When does the finite-range well r(1 − r)² first bind in the s wave? Pointwise and averaged bounds

Take H = −∇² − g v(r) (ħ = 1, mass ½) in the continuum in three dimensions, with v(r) = r(1 − r)² for r < 1 and v = 0 beyond. Bound states with ℓ = 0 appear at g = g₁, g₂, …. Write the radial function at zero energy as f, and bound g₁ by iterating from f₀ = 1. Compare the start 1 − r⁴/5, and the case of ℓ = 1.

Bounds are rounded outwards (lower ones down, upper ones up), and Temple's parameter ρ is rounded down. Errors and gaps come from the printed numbers.

Let h = Gf be the bounded solution of −h″ − 2h′/r = v f on r ≤ 1 with h′(1) = −h(1), which joins on to the radial function 1/r outside. G has a positive kernel and eigenvalues 1/gⱼ, so g₁ lies between the extremes of f/Gf for any positive f (Collatz–Wielandt). Put fₙ₊₁ = Gfₙ.

v f₀ = r − 2r² + r³
f₁ = 1/30 − r³/12 + r⁴/10 − r⁵/30
f₀/f₁ has its minimum 1/(1/30) = 30 at r = 0, and has its maximum 1/(1/60) = 60 at r = 1.
v f₁ = r/30 − r²/15 + r³/30 − r⁴/12 + 4r⁵/15 − 19r⁶/60 + r⁷/6 − r⁸/30
f₂ = 139/151200 − r³/360 + r⁴/300 − r⁵/900 + r⁶/504 − r⁷/210 + 19r⁸/4320 − r⁹/540 + r¹⁰/3300
f₁/f₂ has its minimum (1/30)/(139/151200) = 5040/139 ≈ 36.259 at r = 0, and has its maximum (1/60)/(181/415800) = 6930/181 ≈ 38.287 at r = 1.
v f₂ = 139r/151200 − 139r²/75600 + 139r³/151200 − r⁴/360 + 2r⁵/225 − 19r⁶/1800 + 19r⁷/2520 − 31r⁸/3150 + 481r⁹/30240 − 233r¹⁰/15120 + 1997r¹¹/237600 − 73r¹²/29700 + r¹³/3300
f₃ = 16019/648648000 − 139r³/1814400 + 139r⁴/1512000 − 139r⁵/4536000 + r⁶/15120 − r⁷/6300 + 19r⁸/129600 − 19r⁹/226800 + 31r¹⁰/346500 − 481r¹¹/3991680 + 233r¹²/2358720 − 1997r¹³/43243200 + 73r¹⁴/6237000 − r¹⁵/792000
f₂/f₃ has its minimum (139/151200)/(16019/648648000) = 596310/16019 ≈ 37.225 at r = 0, and has its maximum (181/415800)/(3769/324324000) = 141180/3769 ≈ 37.458 at r = 1.

G is symmetric, so aᵢ₊ⱼ = ∫₀¹ r² v fᵢ fⱼ dr depends only on i + j, and each aₖ/aₖ₊₁ is a Rayleigh quotient above g₁.
a₀ = 1/4 − 2/5 + 1/6 = 1/60 ≈ 0.01666667
a₁ = 1/120 − 1/75 + 1/180 − 1/84 + 1/30 − 19/540 + 1/60 − 1/330 = 181/415800 ≈ 0.0004353054, a₀/a₁ = 6930/181 ≈ 38.28729
a₂ = 3769/324324000 ≈ 0.00001162109, a₁/a₂ = 141180/3769 ≈ 37.45821
a₃ ≈ 3.10897914×10⁻⁷, a₂/a₃ ≈ 37.37913
a₄ ≈ 8.31934259×10⁻⁹, a₃/a₄ ≈ 37.37049

Temple's inequality needs a number ρ ≤ g₂. Here Tr G = ∫₀¹ r v dr = 1/30 ≈ 0.033333, so g₁ ≤ a₁/a₂ ≤ 37.46 gives g₂ ≥ 1/(1/30 − 1/37.46) ≥ 150. With ρ = 150, g₁ ≥ (ρaₖ₊₁ − aₖ)/(ρaₖ₊₂ − aₖ₊₁) if the numerator is positive, and k = 0 gives about 0.0486291/0.00130786. The row for fₙ gives the extremes of fₙ₋₁/fₙ, and then Temple's lower and Rayleigh's upper bound from the unrounded moments up to a₂ₙ, each pair with its relative gap.

iterate | least ratio | greatest | gap/g₁ | Temple | Rayleigh | gap/g₁
f₁ | 30.0 | 60.0 | 80% | 37.18 | 37.459 | 0.75%
f₂ | 36.2 | 38.29 | 5.6% | 37.3676 | 37.3705 | 0.0078%
f₃ | 37.22 | 37.459 | 0.64% | 37.369359 | 37.369398 | 0.00010%

A validated node count gives 37.3693823 < g₁ < 37.3693824, and g₂ ≈ 323.3. Measured from the middle of that interval, the last step divided the least ratio's error by 7.8 and Rayleigh's by 71. Knowing g₂ ≥ 323 would raise Temple's bound at f₂ to 37.369359, and cut its error from 0.0048% to 0.000062%.

Starting instead from f₀ = 1 − r⁴/5:
v f₀ = r − 2r² + r³ − r⁵/5 + 2r⁶/5 − r⁷/5
f₁ = 41/1260 − r³/12 + r⁴/10 − r⁵/30 + r⁷/280 − r⁸/180 + r⁹/450
f₀/f₁ has its minimum 1/(41/1260) = 1260/41 ≈ 30.732 at r = 0, and has its maximum (4/5)/(29/1800) = 1440/29 ≈ 49.655 at r = 1.
v f₁ = 41r/1260 − 41r²/630 + 41r³/1260 − r⁴/12 + 4r⁵/15 − 19r⁶/60 + r⁷/6 − 5r⁸/168 − 4r⁹/315 + 71r¹⁰/4200 − r¹¹/100 + r¹²/450
f₂ = 3221/3603600 − 41r³/15120 + 41r⁴/12600 − 41r⁵/37800 + r⁶/504 − r⁷/210 + 19r⁸/4320 − r⁹/540 + r¹⁰/3696 + r¹¹/10395 − 71r¹²/655200 + r¹³/18200 − r¹⁴/94500
f₁/f₂ has its minimum (41/1260)/(3221/3603600) = 117260/3221 ≈ 36.405 at r = 0, and has its maximum (29/1800)/(22853/54054000) = 870870/22853 ≈ 38.107 at r = 1.
a₀ = 1/4 − 2/5 + 1/6 − 1/20 + 4/45 − 1/25 + 1/300 − 2/325 + 1/350 = 1277/81900 ≈ 0.01559219
a₁ = 558677/1360476000 ≈ 0.0004106482, a₀/a₁ = 148489560/3910739 ≈ 37.96969
a₂ ≈ 0.00001097070, a₁/a₂ ≈ 37.43136
So a₁/a₂ gives g₁ ≤ 37.432, an error of 0.17% instead of 0.24%, and f₁/f₂ lies between 36.40 and 38.11, a gap of 4.6% instead of 5.6%.

For ℓ = 1, the radial function is r f, −h″ − 4h′/r = v f with h′(1) = −3h(1), and aᵢ₊ⱼ = ∫₀¹ r⁴ v fᵢ fⱼ dr. From f₀ = 1:
v f₀ = r − 2r² + r³
f₁ = 1/90 − r³/18 + r⁴/14 − r⁵/40
f₀/f₁ has its minimum 1/(1/90) = 90 at r = 0, and has its maximum 1/(1/504) = 504 at r = 1.
v f₁ = r/90 − r²/45 + r³/90 − r⁴/18 + 23r⁵/126 − 563r⁶/2520 + 17r⁷/140 − r⁸/40
f₂ = 179/2116800 − r³/1620 + r⁴/1260 − r⁵/3600 + r⁶/972 − 23r⁷/8820 + 563r⁸/221760 − 17r⁹/15120 + r¹⁰/5200
f₁/f₂ has its minimum (1/90)/(179/2116800) = 23520/179 ≈ 131.40 at r = 0, and has its maximum (1/504)/(107/9729720) = 19305/107 ≈ 180.42 at r = 1.
a₀ = 1/6 − 2/7 + 1/8 = 1/168 ≈ 0.005952381
a₁ = 1/540 − 1/315 + 1/720 − 1/162 + 23/1260 − 563/27720 + 17/1680 − 1/520 = 107/3243240 ≈ 0.00003299170, a₀/a₁ = 19305/107 ≈ 180.4206
a₂ ≈ 2.053656×10⁻⁷, a₁/a₂ = 513394560/3195761 ≈ 160.6486
a₃ ≈ 1.310287×10⁻⁹, a₂/a₃ ≈ 156.7333
a₄ ≈ 8.411642×10⁻¹², a₃/a₄ ≈ 155.7707
Tr G² = 29/635040 ≈ 0.000045666 and g₁ ≤ a₁/a₂ ≤ 160.7 allow ρ = 379. Temple's quotient at f₂ is about (2.91233×10⁻⁷)/(1.87773×10⁻⁹), so the moments give 155.09 ≤ g₁ ≤ 155.78, while f₁/f₂ lies between 131 and 181. These gaps are 0.44% and 32% of the node count's g₁ ≈ 155.4.